Closing an energy window from both sides: 8 electrons in 7 orbitals of the singlet C#C[C]F with its C1–C2 bond stretched to 1.35 Å

The singlet C₃HF (SMILES C#C[C]F, with its heavy atoms numbered from the left), with its C1–C2 bond stretched from 1.22 to 1.35 Å. It lies in the xy plane. We keep 8 electrons in 7 delocalized RHF/cc-pVDZ orbitals, named by their main parts, and freeze the other 20. Filled in the mean field: 1 = σ(C1–C2), 2 = p(F) + sp(C3), 3 = p(F) − sp(C3) − π(C1–C2), 4 = sp(C3) − π(C1–C2). Empty: 5 = πz*(C1–C2), 6 = π*(C1–C2), 7 = σ*(C1–C2).

H = Σ h_pq E_pq + ½ Σ (pq|rs)(E_pq E_rs − δ_qr E_ps), where E_pq = a_p†a_q + b_p†b_q, and a and b annihilate up and down electrons. Our bounds are for this finite model, defined by these rounded integrals, with h_pq = h_qp, (pq|rs) = (qp|rs) = (rs|pq) and all others zero. Repulsion integrals under 8 were replaced by their mean field. All energies are in millihartree.
h11 = −3494, h22 = −2952, h33 = −2720, h44 = −2566, h55 = −2480, h66 = −2487, h77 = −2258, h12 = 1, h17 = 68, h23 = −13, h24 = 22, h26 = 44, h27 = −14, h34 = −15, h36 = −113, h37 = 3, h46 = −118, h47 = −8
(11|11) = 729, (11|22) = 188, (11|33) = 342, (11|44) = 407, (11|55) = 514, (11|66) = 509, (11|77) = 699, (22|22) = 777, (22|33) = 338, (22|44) = 249, (22|55) = 179, (22|66) = 217, (22|77) = 195, (33|33) = 400, (33|44) = 353, (33|55) = 299, (33|66) = 358, (33|77) = 350, (44|44) = 375, (44|55) = 364, (44|66) = 378, (44|77) = 410, (55|55) = 522, (55|66) = 442, (55|77) = 539, (66|66) = 505, (66|77) = 537, (77|77) = 721
(13|13) = 27, (14|14) = 46, (15|15) = 31, (16|16) = 29, (17|17) = 147, (23|23) = 75, (24|24) = 25, (34|34) = 136, (36|36) = 67, (37|37) = 13, (45|45) = 11, (46|46) = 91, (47|47) = 21, (56|56) = 17, (57|57) = 46, (67|67) = 48
(11|12) = −13, (11|23) = −31, (11|24) = −11, (11|26) = −15, (11|34) = 134, (11|36) = 44, (11|37) = −11, (11|46) = −26, (22|12) = 13, (22|17) = −22, (22|23) = 152, (22|24) = −56, (22|27) = 14, (22|34) = −101, (22|37) = 9, (22|46) = 50, (33|17) = −29, (33|23) = −32, (33|24) = 24, (33|34) = −63, (33|46) = 55, (44|17) = 23, (44|23) = −37, (44|24) = 18, (44|34) = 8, (44|36) = −19, (44|46) = −13, (55|12) = −8, (55|17) = 43, (55|23) = −24, (55|26) = −9, (55|34) = 105, (55|46) = −59, (66|17) = −34, (66|23) = −36, (66|26) = −16, (66|34) = 81, (66|36) = 57, (77|12) = −12, (77|23) = −32, (77|24) = −10, (77|26) = −17, (77|34) = 131, (77|36) = 47, (77|37) = −9, (77|46) = −27
(13|14) = 34, (13|67) = −32, (14|47) = 12, (14|67) = −41, (15|57) = 16, (16|37) = −18, (16|47) = −22, (16|67) = −13, (17|26) = 9, (17|34) = 23, (17|36) = −64, (17|46) = −81, (23|24) = −38, (23|34) = 11, (23|46) = −13, (24|34) = −30, (24|36) = −12, (24|46) = 13, (26|34) = −16, (26|36) = −14, (34|36) = 27, (34|37) = −8, (34|46) = −65, (36|46) = 44, (37|47) = 15

We want a narrow window on the energy E of the lowest singlet. Is the lower bound or the trial state more at fault? The variational 2-RDM (two-electron reduced density matrix) lower bound, or bootstrap, is a semidefinite program. Its unknowns are the one- and two-body moments (expectation values), and it minimizes ⟨H⟩ under conditions that the true state meets. The moments that it finds, the minimizer, need not be those of any state. They can be taken real, and averaged over spin rotations and the changes of orbitals' signs that leave H unchanged. We start with the sum rules ⟨N⟩ = 8, ⟨E_pq N⟩ = 8⟨E_pq⟩ and ⟨S²⟩ = 0, and with ⟨O†O⟩ ≥ 0 for every O that removes two electrons (the P condition), adds two (Q) or moves one (G). At each step we try further conditions, going on to larger ones, up to a limit, if none gains much. We shortlist them by their results, and from that list keep the cheapest that gains at least two thirds as much as the best. We then try some larger trial states, and take the smallest that would gain more than that condition did. As if full CI were out of reach, we allow at most 416 coefficients.

For orbital 1, say, n1 = E11, m1 = 2 − n1, S1 is its spin, and z1, s1 and d1 project on zero, single and double occupation. A configuration lists the number of electrons in each orbital. The upper bound comes from a cheap configuration-interaction (CI) trial state, here CI in the configurations 2222000, 1221011, 2220020, 0222002, 1212011, 2202020, 2211020 and 0222200, at −14335.400. Its main configurations, with their weights rounded down, are 2222000 96.9%, 2220020 1.0%, 2211020 0.64%, 1221011 0.44%, 2202020 0.37%, 0222002 0.26%. We start from the minimizer's likeliest configuration, and add others, now and later, in order of their gains in perturbation theory. Numbers are computed in floating point unless they are called proved. Proved bounds are rounded outwards. Unproved energies and gains can be off by 1 in their last digit, as we round them so that they add up. Working uses the printed numbers, an expectation value given without working uses the unrounded moments, and a 0 may be a small number rounded.

Step 1. P, Q and G give −14340.560, which leaves a gap of 5.160. We show a few of the moments, rounded, in units of 10⁻⁴. We mostly pick ones that differ a lot from the trial state's, or that a test below depends on.
moment | meaning | trial state | minimizer
d7 | σ*(C1–C2) doubly occupied | 26 | 37
m4 | holes in orbital 4 | 326 | 401
n6 | electrons in π*(C1–C2) | 491 | 574
z1 | σ(C1–C2) empty | 29 | 42
S1·S6 | spin correlation of σ(C1–C2) and π*(C1–C2) | 17 | 30
S6·S7 | spin correlation of π*(C1–C2) and σ*(C1–C2) | −33 | −45
E71E64 | electrons from σ(C1–C2) to σ*(C1–C2) and from orbital 4 to π*(C1–C2) | 1155 | 1281
Against the trial state, the minimizer changes the terms of H that move no electrons by +8.44. Among the others, it saves most on moving two electrons from σ(C1–C2) and orbital 4 to π*(C1–C2) and σ*(C1–C2) (−2.49), then a pair from orbital 4 to π*(C1–C2) (−1.53), then a pair from orbital 3 to π*(C1–C2) (−1.48).
With K = n5 + n6 + n7 electrons excited, ⟨K(K − 1)⟩/⟨K⟩ would be 1 for double excitations alone. It is 1.00 in the trial state and 1.26 in the minimizer, whose excitations come in larger bunches.

Erdahl's T1 condition is ⟨O†O + OO†⟩ ≥ 0 for any sum O of products of three annihilators. The three-body terms cancel. T2 is like T1, but for products of a creator followed by two annihilators. The negative eigenvalues of the whole T1 matrix, over spin orbitals, add up to −377 in those units, with most weight on products of the orbitals 167 (14%), 157 (7%), 147 (7%) and 117 (6%). Those of T2 add up to −2007, led by 1†16 (4%), 1†17 (3%), 6†45 (3%) and 4†17 (3%).

To find the numbered tests, we scan thousands of simple inequalities at the minimizer, and pick a few that it breaks, favouring short ones with a large estimated gain.

(1) The spin of π*(C1–C2) can couple to σ(C1–C2) only while that holds one electron, and S1·S6 is −¾ in a singlet and ¼ in a triplet. So S1·S6 ≤ ¼ s1.
⟨¼ s1 − S1·S6⟩ = ¼(66) − 30 = −13.5, which is impossible. The trial state gives 0.1.

(2) The spin of σ*(C1–C2) can't pair fully with σ(C1–C2) and π*(C1–C2) at once. They have spin j ≤ 1, and its product with a spin ½ is at least −(j + 1)/2. So S7·(S1 + S6) ≥ −s7.
⟨s7 + S1·S7 + S6·S7⟩ = 74 + (−42) + (−45) = −13, which is impossible. The trial state gives 0.1.

T2′ extends T2 by letting each of its two squares add its own single annihilators, on any of the same orbitals, to O. Braces limit O to some orbitals. Three sets in braces give the orbitals for each of O's three factors. Doublet or quartet limits O to that spin. We can ask that a few orbitals have a positive reduced density matrix, with only the electron numbers and spins that the other orbitals can complete. Its higher moments are new unknowns, shared with any other condition on those orbitals.
A condition's cost is its number of Lagrange multipliers: one for an equation or inequality, and r(r + 1)/2 for each spin block with r rows, which makes 3724 for P, Q and G. Its least eigenvalue is that of its matrix at the current minimizer, in the moments' units, with a row for each distinct product of operators. Its gain is the rise in the bound when we add it and solve again. A density matrix has a row for each allowed state. Higher moments are chosen to make the least eigenvalue as large as possible, even where kept conditions share them.
To search for good orbitals for a type of condition, we estimate the gains of many choices, solve with up to three of the most promising, and list the best. Other candidates may just take the orbitals of a numbered test. In all we solve with 11 conditions, and list 7.
condition | cost | least eigenvalue | gain
(1) alone | 1 | – | 0.181
(2) alone | 1 | – | 0.120
density matrix of {1,6} | 15 | −6.7 | 0.181
T2′ on {1,6} | 81 | −25 | 0.150
doublet T2 on {1,7}†{3,4}{3,6} | 105 | −10 | 0.261
density matrix of {1,6,7} | 105 | −1.7 | 0.777
doublet T1 on {3,7}{1,6,7}{1,3,4,7} | 378 | −16 | 0.629
We keep the density matrix of {1,6,7}, and the gap falls to 4.383.

We can also lower the upper bound. The trial state has 10 coefficients, one for each spin-adapted configuration, and we try some with more.
trial state | coefficients | fall in energy
the same CI with 2221010 and 0222020 added | 12 | 0.952
CI with no singly occupied orbital (DOCI) | 35 | −20.591
CISD (up to two electrons moved from 2222000) | 91 | 2.002
multireference CISD (up to two electrons moved from 2222000, 2220020 or 2211020) | 207 | 2.711
We move to the same CI with 2221010 and 0222020 added, at −14336.352, and the gap falls to 3.431.

Step 2.
moment | meaning | trial state | minimizer
d5 | πz*(C1–C2) doubly occupied | 3 | 14
n5 | electrons in πz*(C1–C2) | 6 | 29
m1n7 | holes in σ(C1–C2) times electrons in σ*(C1–C2) | 177 | 221
n5n6 | electrons in πz*(C1–C2) times electrons in π*(C1–C2) | 0 | 42
E71² | a pair from σ(C1–C2) to σ*(C1–C2) | −999 | −1112
⟨K(K − 1)⟩/⟨K⟩ is 1.25, against 0.98 in the trial state.

The negative eigenvalues of T1 add up to −320, led by 346 (9%), 167 (8%), 157 (7%) and 117 (6%). Those of T2 add up to −1642, led by 4†17 (3%), 6†45 (3%), 6†46 (3%) and 6†17 (3%).

(3) W = S3·S5 − S1·S5 vanishes unless πz*(C1–C2) has an unpaired electron. If only orbital 3 has one too, W ≥ −¾, and if only 1 has, W ≥ −¼. If both have, W is 0 in the quartet and ±½√3 in the doublets. So, rounding down, W ≥ −⅞ s5.
⟨⅞ s5 + S3·S5 − S1·S5⟩ = ⅞(1) + (−2) − 3 ≈ −4.1, which is impossible. The trial state gives 0.

(4) X = n5 + n7 − m1, the electrons in σ(C1–C2), πz*(C1–C2) and σ*(C1–C2) less 2, takes integer values, so X² ≥ X.
⟨X⟩ = ⟨n5 + n7 − m1⟩ = 29 + 151 − 152 = 28
⟨X²⟩ = ⟨m1 + n5 + n7 + 2 z1 + 2 d5 + 2 d7 − 2 m1n5 − 2 m1n7 + 2 n5n7⟩ = 152 + 29 + 151 + 2(43) + 2(14) + 2(40) − 2(47) − 2(221) + 2(10) = 10
⟨½X(X − 1)⟩ = ½(10) − ½(28) = −9, which is impossible. The trial state gives 5.3.

We solve with 13 conditions, and list 8.
condition | cost | least eigenvalue | gain
(4) for every choice of orbitals | 35 | – | 0.040
density matrix of {1,5,7} | 105 | −0.45 | 0.251
density matrix of {1,3,5} | 105 | −0.30 | 0.039
T2 on {1,4,6,7}†{1}{6,7} | 172 | −5.7 | 0.146
density matrices of {1,5,7} and {3,4,5} | 210 | −0.45 | 0.300
quartet T2 on {1,4,6,7} | 300 | −10 | 0.321
doublet T1 on {3,7}{1,6,7}{1,3,4,7} | 378 | −10 | 0.355
doublet T1 on {1,5}{6,7}{1,3,4,5,6,7} | 528 | −15 | 0.627
We keep doublet T1 on {1,5}{6,7}{1,3,4,5,6,7}, and the gap falls to 2.804.

trial state | coefficients | fall in energy
CI with a fixed number of electrons in each group of orbitals (2 in {1,7}, 2 in {2}, 2 in {3,5}, 2 in {4,6}) | 37 | −15.755
multireference CISD (up to two electrons moved from 2222000, 2220020 or 2211020) | 207 | 1.759
CI with at most two singly occupied orbitals | 245 | −12.659
CISDT (up to three electrons moved from 2222000) | 255 | 1.303
We move to multireference CISD (up to two electrons moved from 2222000, 2220020 or 2211020), at −14338.111, and the gap falls to 1.045.

Step 3. The unit is now 10⁻⁵.
moment | meaning | trial state | minimizer
d5 | πz*(C1–C2) doubly occupied | 48 | 89
n5 | electrons in πz*(C1–C2) | 97 | 181
n5n6 | electrons in πz*(C1–C2) times electrons in π*(C1–C2) | 4 | 236
S5·S7 | spin correlation of πz*(C1–C2) and σ*(C1–C2) | 0 | −20
E63² | a pair from orbital 3 to π*(C1–C2) | −12053 | −12986
Against the trial state, the minimizer changes the terms of H that move no electrons by +2.26. Among the others, it saves most on moving a pair from orbital 3 to π*(C1–C2) (−0.63), then two electrons from σ(C1–C2) and orbital 4 to π*(C1–C2) and σ*(C1–C2) (−0.58), then a pair from orbital 4 to π*(C1–C2) (−0.56).

The negative eigenvalues of T1 add up to −972, led by 145 (10%), 467 (9%), 167 (8%) and 367 (7%). Those of T2 add up to −6554, led by 6†45 (4%), 6†46 (4%), 1†16 (4%) and 4†16 (3%).

(5) The spin of πz*(C1–C2) can't pair fully with orbitals 3, 4 and 7 at once. They have spin j ≤ 3/2. So S5·(S3 + S4 + S7) ≥ −(5/4) s5.
⟨(5/4) s5 + S3·S5 + S4·S5 + S5·S7⟩ = (5/4)(3) + (−9) + (−13) + (−20) ≈ −38, which is impossible. The trial state gives 0.

(6) An odd number of electrons in π*(C1–C2) leaves a net spin. With Y = n6 − 1 and T = 2 S5 − S6, Y + 2Tz is odd, so its square is at least 1, and averaging over rotations gives 3Y² + 4T² ≥ 3.
⟨Y²⟩ = ⟨1 − n6 + 2 d6⟩ = 100000 − 5694 + 2(2406) = 99118
⟨T²⟩ = ⟨3 s5 + ¾ s6 − 4 S5·S6⟩ = 3(3) + ¾(882) − 4(23) = 578.5
⟨3Y² + 4T² − 3⟩ = 3(99118) + 4(578.5) − 300000 = −332, which is impossible. The trial state gives 0.

We solve with 23 conditions, and list 9. From a long list like this one we also drop some at random, but never the best of all.
condition | cost | least eigenvalue | gain
(5) alone | 1 | – | 0.018
(6) for every choice of orbitals | 42 | – | 0.011
doublet T2 on {4,5,6}†{5}{3,4,6} | 171 | −31 | 0.020
doublet T1 on {3,7}{1,6,7}{1,3,4,7} | 378 | −35 | 0.024
T1 on {1,3,4,6,7} | 875 | −71 | 0.185
density matrix of {3,4,5,7} | 902 | −0.93 | 0.120
density matrix of {1,4,6,7} | 902 | −2.3 | 0.337
quartet T2 on {1,3,6,7}†{4,6,7}{1,2,3,6,7} | 1176 | −63 | 0.328
doublet T1 on {1,3,7}{1,4,5,6,7}{3,4,5,6,7} | 1953 | −75 | 0.322
We keep the density matrix of {1,4,6,7}, and the gap falls to 0.708.

trial state | coefficients | fall in energy
the same CI with 0202022, 0221210 and 0212210 added | 210 | 0.114
the same CI with 0202022, 0221210, 0212210, 0112022, 0202220, 0221012, 0220202 and 1210211 added | 216 | 0.127
The condition gained more, so the trial state stays.

Step 4.
moment | meaning | trial state | minimizer
d5 | πz*(C1–C2) doubly occupied | 48 | 84
m3n5 | holes in orbital 3 times electrons in πz*(C1–C2) | 6 | 197
n5n6 | electrons in πz*(C1–C2) times electrons in π*(C1–C2) | 4 | 244
S1·S5 | spin correlation of σ(C1–C2) and πz*(C1–C2) | 0 | 21
E61E73 | electrons from σ(C1–C2) to π*(C1–C2) and from orbital 3 to σ*(C1–C2) | −359 | 83

The negative eigenvalues of T1 add up to −864, led by 145 (14%), 367 (13%), 366 (10%) and 466 (6%). Those of T2 add up to −4777, led by 6†35 (6%), 1†36 (4%), 6†15 (4%) and 3†14 (3%).

(7) An odd number of electrons in σ(C1–C2) leaves a net spin. With Y = m1 − 1 and T = S1 − 2 S5, Y + 2Tz is odd, so 3Y² + 4T² ≥ 3.
⟨Y²⟩ = ⟨1 − m1 + 2 z1⟩ = 100000 − 1468 + 2(338) = 99208
⟨T²⟩ = ⟨¾ s1 + 3 s5 − 4 S1·S5⟩ = ¾(792) + 3(4) − 4(21) = 522
⟨3Y² + 4T² − 3⟩ = 3(99208) + 4(522) − 300000 = −288, which is impossible. The trial state gives 0.

We solve with 17 conditions, and list 9.
condition | cost | least eigenvalue | gain
density matrix of {1,5} | 15 | −10 | 0.009
(7) for every choice of orbitals | 42 | – | 0.007
quartet T2 on {3,4,5,6} | 300 | −26 | 0.021
density matrices of {1,3,5}, {1,4,5}, {1,5,6} and {1,5,7} | 420 | −2.5 | 0.026
quartet T2 on {1,3,6,7}†{4,6,7}{1,2,3,6,7} | 1176 | −39 | 0.137
density matrices of {1,3,6,7} and {3,4,5,6} | 1804 | −1.4 | 0.267
T2′ on {1,2,3,4,5,7}†{5,6,7}{3,5,6,7} | 6126 | −41 | 0.210
all of T1 | 6958 | −60 | 0.229
T2 on {3,4,5,6}†{1,3,5,6}{4,5,6,7} | 7706 | −37 | 0.035
We keep the density matrices of {1,3,6,7} and {3,4,5,6}, and the gap falls to 0.441.

trial state | coefficients | fall in energy
the same CI with 0202022, 0221210 and 0212210 added | 210 | 0.114
the same CI with 0202022, 0221210, 0212210, 0112022, 0202220, 0221012, 0220202 and 1210211 added | 216 | 0.127
The condition gained more, so the trial state stays.

We stop here, at our limit of four steps.

These four additions cost 3339. Leaving out each addition in turn would lose 0.000, 0.013, 0.191 and 0.267. So the density matrix of {1,6,7} could now be dropped. For comparison, with the last trial state, P, Q and G would leave 0.837 with all of T1 at a cost of 6958, or 0.154 with all of T2′ at a cost of 74781.

For the conditions that we kept, the Lagrange multipliers write H as a constant plus terms with nonnegative expectation values (a sum-of-squares certificate, too long to print). Rounding them and the trial state, checking in exact arithmetic and rounding the result outwards proves −14338.553 ≤ E ≤ −14338.111.
Evaluating the certificate in the trial state shows where the remaining gap is, rounded so as to add up: 0.062 in P, 0.052 in Q, 0.254 in G, 0.018 in doublet T1 on {1,5}{6,7}{1,3,4,5,6,7}, 0.011 in the density matrix of {1,4,6,7} and 0.044 in the density matrices of {1,3,6,7} and {3,4,5,6}. The other condition has under 0.001. Full CI, which is affordable here, gives −14338.241, so 0.130 of the gap is the trial state's own error.